A relativistic kinetic energy with a linear-plus-quadratic potential in three dimensions

(a) A particle in three dimensions has H = √(p² + M²) + V with M = 1 and V = 2r² + r/4 (ħ = c = 1). Enclose its lowest energy E₀.
(b) Enclose its lowest energy E₀ with angular momentum ℓ = 1. The rest is as in (a).
(c) Enclose its lowest energy E₀ with angular momentum ℓ = 2. The rest is as in (a).

Bounds are rounded outwards (lower ones down, upper ones up), and Kato's constant is rounded down. Gaps and percentages come from the rounded numbers as printed.

(a) As e^(−t|p|) preserves positivity, Barta's |p| ≥ (|p|φ)/φ holds for φ > 0. On the Poisson kernel b(b² + r²)^(−2), and on its integral over b, |p| acts as −∂/∂b. By Cauchy–Schwarz, √(p² + M²) ≥ k|p| + M√(1 − k²) for 0 ≤ k ≤ 1.

Kato's inequality has the constant 2/π > 5/8 here, so |p| ≥ (5/8)/r. With k = 4/5 and U = V + (4/5)((5/8)/r),
  r(U − 8/5) = 2r³ + r²/4 − 8r/5 + 1/2 = (r − 1/2)²(2r + 9/5) + (9/20)(r − 1/3)² ≥ 0
so E₀ ≥ 8/5 + 3/5 = 11/5 = 2.2.

φ = (1/4 + r²)^(−1) gives |p| ≥ 1/(1/4 + r²). With k = 4/5 and U = V + (4/5)(1/(1/4 + r²)),
  (4r² + 1)(U − 43/20) = 8r⁴ + r³ − 33r²/5 + r/4 + 21/20 = (r − 3/5)²(8r² + 125r/12 + 35/12) + 11r³/60 + 31r²/300 ≥ 0
so E₀ ≥ 43/20 + 3/5 = 11/4 = 2.75.

φ = (1 + r²)^(−2) gives |p| ≥ (3 − r²)/(1 + r²). With k = 12/13 and U = V + (12/13)((3 − r²)/(1 + r²)),
  (r² + 1)(U − 21/8) = 2r⁴ + r³/4 − 161r²/104 + r/4 + 15/104 = (r − 1/2)²(2r² + 9r/4 + 1/13) + (1/8)(r − 1)² + 3r/208 ≥ 0
so E₀ ≥ 21/8 + 5/13 = 313/104 > 3.00.

Upper bound. The state ψ = e^(−a²r²/2) has ⟨H⟩ ≤ √(3a²/2 + 1) + 3/a² + 1/(2√π·a), by concavity of the root. That is least near a = 1.80, and a = 5/3 gives E₀ ≤ √186/6 + 27/25 + 3/(10√π) < 3.53.

So 3.00 ≤ E₀ ≤ 3.53, a gap of 22% of the height above M + min V (2.37). Numerically (uncertified) E₀ ≈ 3.373. On the same scale the lower bounds 2.20, 2.75 and 3.00 miss it by 49%, 26% and 16%, and the upper by 6.6%.

(b) Writing ψ = rYf(r), with Y a spherical harmonic, makes f a radial function in 5 dimensions, on which |p| acts as it does there. On the Poisson kernel b(b² + r²)^(−3), and on its integral over b, |p| acts as −∂/∂b.

Kato's inequality has the constant π/2 > 25/16 here, so |p| ≥ (25/16)/r. With k = 12/13 and U = V + (12/13)((25/16)/r),
  r(U − 19/6) = 2r³ + r²/4 − 19r/6 + 75/52 = (r − 2/3)²(2r + 8/3) + (1/4)(r − 1)² + 5/702 ≥ 0
so E₀ ≥ 19/6 + 5/13 = 277/78 > 3.55.

φ = (4/9 + r²)^(−2) gives |p| ≥ (8/3)/(4/9 + r²). With k = 12/13 and U = V + (12/13)((8/3)/(4/9 + r²)),
  (9r² + 4)(U − 93/25) = 18r⁴ + 9r³/4 − 637r²/25 + r + 2364/325 = r(r − 4/5)²(18r + 621/20) + (317/25)(r − 3/4)² + 37r/250 + 147/1040 ≥ 0
so E₀ ≥ 93/25 + 5/13 = 1334/325 > 4.10.

φ = (1 + r²)^(−3) gives |p| ≥ (5 − r²)/(1 + r²). With k = 12/13 and U = V + (12/13)((5 − r²)/(1 + r²)),
  (r² + 1)(U − 47/12) = 2r⁴ + r³/4 − 443r²/156 + r/4 + 109/156 = r(r − 3/4)²(2r + 13/4) + (71/78)(r − 7/8)² + 37r/2496 + 3/1664 ≥ 0
so E₀ ≥ 47/12 + 5/13 = 671/156 > 4.30.

Upper bound. The state f = e^(−a²r²/2) has ⟨H⟩ ≤ √(5a²/2 + 1) + 5/a² + 2/(3√π·a), by concavity of the root. That is least near a = 1.93, and a = 2 gives E₀ ≤ √11 + 5/4 + 1/(3√π) < 4.76.

So 4.30 ≤ E₀ ≤ 4.76, a gap of 13% of the height above M + min V (3.62). Numerically (uncertified) E₀ ≈ 4.617. On the same scale the lower bounds 3.55, 4.10 and 4.30 miss it by 29%, 14% and 8.8%, and the upper by 4.0%.

(c) Writing ψ = r²Yf(r), with Y a spherical harmonic, makes f a radial function in 7 dimensions, on which |p| acts as it does there. On the Poisson kernel b(b² + r²)^(−4), and on its integral over b, |p| acts as −∂/∂b.

Kato's inequality has the constant 8/π > 5/2 here, so |p| ≥ (5/2)/r. With k = 24/25 and U = V + (24/25)((5/2)/r),
  r(U − 67/15) = 2r³ + r²/4 − 67r/15 + 12/5 = (r − 4/5)²(2r + 539/240) + (289/240)(r − 76/85)² ≥ 0
so E₀ ≥ 67/15 + 7/25 = 356/75 > 4.74.

φ = (16/25 + r²)^(−3) gives |p| ≥ (24/5)/(16/25 + r²). With k = 24/25 and U = V + (24/25)((24/5)/(16/25 + r²)),
  (25r² + 16)(U − 251/50) = 50r⁴ + 25r³/4 − 187r²/2 + 4r + 872/25 = (r − 9/10)²(50r² + 385r/4 + 7307/544) + (14045/544)(r − 511/530)² ≥ 0
so E₀ ≥ 251/50 + 7/25 = 53/10 = 5.3.

φ = (49/36 + r²)^(−4) gives |p| ≥ (49/6 − 6r²/7)/(49/36 + r²). With k = 24/25 and U = V + (24/25)((49/6 − 6r²/7)/(49/36 + r²)),
  (36r² + 49)(U − 128/25) = 72r⁴ + 9r³ − 4058r²/35 + 49r/4 + 784/25 = r(r − 5/6)²(72r + 129) + (21025/441)(r − 588/725)² + 3046r²/2205 ≥ 0
so E₀ ≥ 128/25 + 7/25 = 27/5 = 5.4.

Upper bound. The state f = e^(−a²r²/2) has ⟨H⟩ ≤ √(7a²/2 + 1) + 7/a² + 4/(5√π·a), by concavity of the root. That is least near a = 2.02, and a = 2 gives E₀ ≤ √15 + 7/4 + 2/(5√π) < 5.85.

So 5.40 ≤ E₀ ≤ 5.85, a gap of 9.5% of the height above M + min V (4.72). Numerically (uncertified) E₀ ≈ 5.722. On the same scale the lower bounds 4.74, 5.30 and 5.40 miss it by 21%, 8.9% and 6.8%, and the upper by 2.7%.